Zero-point energy of ¹²⁷I³⁵Cl from local energies

The ¹Σ⁺ state of ¹²⁷I³⁵Cl, not rotating, is modelled in cm⁻¹ on the whole line by

H = −1.574 d²/dx² + V, V = 23270y² + 800y³ + 500y⁴, y = 1 − e⁻ˣ < 1.

Here x = 1.6(r − 2.338) for a bond length r in Å, and the reduced mass 27.415 u gives the kinetic coefficient K = 1.574. V was fitted to CCSD(T)/def2-TZVPP energies from 2.14 to 2.65 Å (rms error 0.7 cm⁻¹ about its unrounded minimum) and made to keep a single well outside that range; the rounded numbers define H.

Enclose the lowest eigenvalue E₀, and test the spectroscopic formulas for ¹²⁷I³⁵Cl against it. All claims are about this model, not about experiment.

Bounds, including any figure marked "at least", are rounded outwards (lower ones down, upper ones up). Slacks and percentages come from the printed numbers.

Expanding, V = 23270(x² − 0.9656x³ + 0.5533x⁴ + …). Perturbation theory then gives levels Y₀₀ + ωₑ(v + ½) − ωₑxₑ(v + ½)², with ωₑ = 2√(1.574·23270) = 382.7635301, ωₑxₑ = 1.4455887 and Dunham's constant Y₀₀ = 0.0055116.

A Morse curve D(y − η)² has levels (2v + 1)√(KD)(1 − η) − K(v + ½)². With D = 22957 and η = −0.00013, V minus that curve is about −0.000388 − 5.969y + 313y² + 800y³ + 500y⁴, which is at least −0.029 (lowest at y = 0.009). So

E₀ ≥ √(1.574·22957)·1.00013 − 1.574/4 − 0.029 ≥ 189.69.

For A = d/dx + W(y), H = K A†A + U with U = V − KW² + K(1 − y)dW/dy, so E₀ ≥ min U. A linear W repeats the Morse comparison. A term wy² in W would cancel the 800y³ at w ≈ 2.09, and keeps U bounded below for |w| < √(500/1.574) = 17.8. Take

W = −0.48281 + 121.59y + 2.09y²,
U ≈ 191.0158 − 0.0004159y − 3.62y² + 0.02048y³ + 493.1y⁴.

U has minima 191.0091 at y = −0.061 and 191.0091 at y = 0.061, so E₀ ≥ 191.009. That removes 99% of the Morse bound's slack. It is still 0.017 under the best upper bound below, 191.0258199. In an uncertified grid solution the discarded K⟨A†A⟩ accounts for under 10⁻⁵ cm⁻¹, and the rest is the mean of U above the bound.

From above, take φ = exp(−121.13x − 121.6e⁻ˣ). Integrating by parts, 243.2⟨yⁿ⁺¹⟩ = (0.94 − n)⟨yⁿ⟩ + n⟨yⁿ⁻¹⟩, so ⟨y⟩ = 0.003865, ⟨y²⟩ = 0.0041108885, ⟨y³⟩ = 1.3868×10⁻⁵ and ⟨y⁴⟩ = 5.0593×10⁻⁵. The kinetic energy is 1.574·121.13/2, and

E₀ ≤ ⟨H⟩ ≈ 95.329310 + 95.660376 + 0.011094 + 0.025296, at most 191.02608.

The local energy Hφ/φ ≈ 191.051 − 11.48y − 4.045y² + 800y³ + 500y⁴ has variance σ² = 0.26945. Also V ≥ 22970(y + 0.0004)² − 1, which puts E₁ above 566.1. Temple's inequality, E₀ ≥ ⟨H⟩ − σ²/(E₁ − ⟨H⟩), then lowers ⟨H⟩ by 0.26945/(566.1 − 191.02608) ≈ 0.000718, to E₀ ≥ 191.02535.

Now multiply φ by a polynomial F(y). Any positive ψ gives Barta's bound E₀ ≥ min Hψ/ψ, which is the factorization with W = −ψ′/ψ; a linear program chooses F for it. Temple's bound uses the F of lowest energy (Ritz's). Each slack is the distance below 191.0258199, relative to the anharmonic shift |E₀ − ωₑ/2| = 0.356.

degree ≤ | Barta | slack | Temple | slack | Ritz (upper) | time
0 | −146.60 | 94800% | 191.02535 | 0.13% | 191.02608 | 200 ms
2 | 190.16 | 243% | 191.02536 | 0.13% | 191.02605 | 400 ms
4 | 190.982 | 12% | 191.0258193 | 0.00017% | 191.0258200 | 400 ms
6 | 191.0244 | 0.40% | 191.0258198 | 2.8×10⁻⁵% | 191.0258199 | 600 ms
8 | 191.025797 | 0.0064% | 191.0258198 | 2.8×10⁻⁵% | 191.0258199 | 1.2 s

Barta's certificate for degree ≤ 6 is F = 1 + 0.012908y + 0.00872y² − 0.688y³ − 0.853y⁴ − 0.578y⁵ + 1.1y⁶. Its local energy dips to 191.02444 at y = −0.127, 191.02442 at y = −0.011 and 191.02440 at y = 0.097, while φ has an rms width of 0.064 in y. Sturm's theorem shows that neither F nor (H − 191.0244)(Fφ)/φ has a root with y ≤ 1.

Barta's bound passes Temple's for φ alone at degree 8. For ¹²⁷I³⁵Cl the best enclosure is 191.0258198 ≤ E₀ ≤ 191.0258199 cm⁻¹. Hence ωₑ/2 = 191.382 is too high by at least 0.35, ωₑ/2 − ωₑxₑ/4 = 191.02037 is too low by at least 0.0054 and ωₑ/2 − ωₑxₑ/4 + Y₀₀ = 191.0258795 is too high by at least 5.9×10⁻⁵.

Gaps and ratios use the printed bounds unless stated. Intermediate decimals and uncertified values are each rounded from full precision. The final lower bound is the table's at degree 6, and the worked certificates are lower rungs.